The 0–0 Franck–Condon factor for ²⁴Mg³⁵Cl → ²⁴Mg³⁵Cl⁺

In the photoionization of ²⁴Mg³⁵Cl, each electronic state has a vibrational Hamiltonian H = −B d²/dρ² + V on ρ = r/rₑ > 0, where r is the bond length and z = 1 − 1/ρ. In cm⁻¹, for the reduced mass 14.227 u, without rotation or electron spin:

²⁴Mg³⁵Cl (²Σ⁺): rₑ = 2.215 Å, B = 0.2415, V = 221200z² − 214000z³ − 131000z⁴ − 379000z⁵ + 5700000z⁶, fitted to CCSD(T)/def2-TZVPP energies from 1.97 to 2.63 Å.
²⁴Mg³⁵Cl⁺ (¹Σ⁺): rₑ = 2.117 Å, B = 0.2644, V = 292300z² − 260000z³ − 327000z⁴ − 765000z⁵ + 11000000z⁶, fitted to CCSD(T)/def2-TZVPP energies from 1.88 to 2.48 Å.

Outside those ranges each V is only made to keep a single well. These rounded numbers define the problem. Use energy bounds to enclose q, the squared overlap in r of the two exact ground states. All claims are about this model, not about experiment.

Bounds, including any figure marked "at least", are rounded outwards (lower ones down, upper ones up), with Eckart's ε − L and α rounded up, and β − L down. Percentages, ratios and ⟨V⟩ (as ε less the kinetic energy) come from the printed numbers, but ε − L for several functions does not.

If a trial state has energy ε, and L ≤ E₀ and ε < β ≤ E₁, then Eckart's inequality limits its angle α from the ground state: sin²α ≤ (ε − L)/(β − L), in radians. A better L is Temple's, ε − σ²/(β − ε), where σ² is the energy variance. Kratzer's potential D(z − η)² supplies a first L, and β, through its levels D(1 − η)²(1 − g/n²), with g = D/B and n = v + ½ + √(g + ¼).

For ²⁴Mg³⁵Cl, V ≥ 176190(z − 0.00024)² − 0.05 (g = 729570) gives L = 206.0, and V ≥ 176000(z − 0.0006)² − 1 gives β = 615.1. The state ρ^956.73 exp(−955ρ) has kinetic energy 0.2415·955²/1912.46 = 115.168 and ⟨V⟩ ≈ 115.499, so ε ≤ 230.667. Then sin²α ≤ 24.7/409.1, and α ≤ 0.249. Its energy variance is 39.94, so Temple's bound is L = 230.562, which gives sin²α ≤ 0.105/384.5 and α ≤ 0.0166. On a grid, uncertified, α = 0.0046.

For ²⁴Mg³⁵Cl⁺, V ≥ 236670z² (g = 895120) gives L = 250.0, and V ≥ 238000(z − 0.0007)² − 1 gives β = 748.7. The state ρ^1049.67 exp(−1048ρ) has kinetic energy 0.2644·1048²/2098.34 = 138.3911 and ⟨V⟩ ≈ 139.0363, so ε ≤ 277.4274. Then sin²α ≤ 27.5/498.7, and α ≤ 0.238. Its energy variance is 45.10, so Temple's bound is L = 277.3316, which gives sin²α ≤ 0.0958/471.3 and α ≤ 0.0143. On a grid, uncertified, α = 0.0041.

In r the trial states decay as exp(−431.15124r) and exp(−495.04015r), and peak at 2.2190 and 2.1204 Å. With I(n, k) = Γ(n)/kⁿ their overlap is

I(2007.4, 926.19139)/√(I(1914.46, 862.30248)·I(2100.34, 990.0803)) ≈ 0.59520 ≈ cos 0.93329.

Angles between states obey the triangle inequality, so with Temple's bounds the exact states are 0.93329 ± 0.0309 apart, and 0.324 ≤ q ≤ 0.385. The table's later rows mix in neighbouring powers of ρ, equally on both sides, and θ is the angle between the two trial states.

functions | L from | ε − L of ²⁴Mg³⁵Cl | α of ²⁴Mg³⁵Cl | ε − L of ²⁴Mg³⁵Cl⁺ | α of ²⁴Mg³⁵Cl⁺ | θ | q | width/0.354751 | time
1 | Kratzer | 24.7 | 0.249 | 27.5 | 0.238 | 0.9333 | [0.02, 0.82] | 226% | –
1 | Temple | 0.105 | 0.0166 | 0.0958 | 0.0143 | 0.93329 | [0.324, 0.385] | 17% | 7 ms
3 | Temple | 0.105 | 0.0166 | 0.0952 | 0.0143 | 0.93331 | [0.324, 0.385] | 17% | 10 ms
5 | Temple | 3.16×10⁻⁵ | 0.000287 | 2.04×10⁻⁵ | 0.000209 | 0.9327825 | [0.35426, 0.35522] | 0.27% | 10 ms
7 | Temple | 5.51×10⁻⁷ | 3.79×10⁻⁵ | 7.43×10⁻⁷ | 3.98×10⁻⁵ | 0.93277792 | [0.35467, 0.35482] | 0.042% | 20 ms
9 | Temple | 6.04×10⁻⁹ | 3.97×10⁻⁶ | 1.37×10⁻⁹ | 1.71×10⁻⁶ | 0.932777677 | [0.354739, 0.354751] | 0.0034% | 30 ms

Three functions gain almost nothing over one. From 1 to 9 functions the sum of Temple's two gaps shrinks 2.7×10⁷-fold, but that of the angles, which go as their square roots, only 5400-fold. In the last row ²⁴Mg³⁵Cl contributes 70% of the total. Harmonic states exp(−a(r − rₑ)²/2), with a₁ = 195.068 and a₂ = 234.608 Å⁻² and centres 0.098 Å apart, would give q = [2√(a₁a₂)/(a₁ + a₂)]·exp(−0.098²a₁a₂/(a₁ + a₂)) ≈ 0.35802, too high by at least 0.0032. In the Franck–Condon approximation, at least 64.5% of the transitions leave ²⁴Mg³⁵Cl⁺ vibrationally excited. The nine functions put the zero-point energies in [230.63776, 230.63777] and [277.40032, 277.40033], so it changes by an amount in [46.76255, 46.76257] cm⁻¹.

Gaps and ratios use the printed bounds unless stated. Intermediate decimals and uncertified values are each rounded from full precision.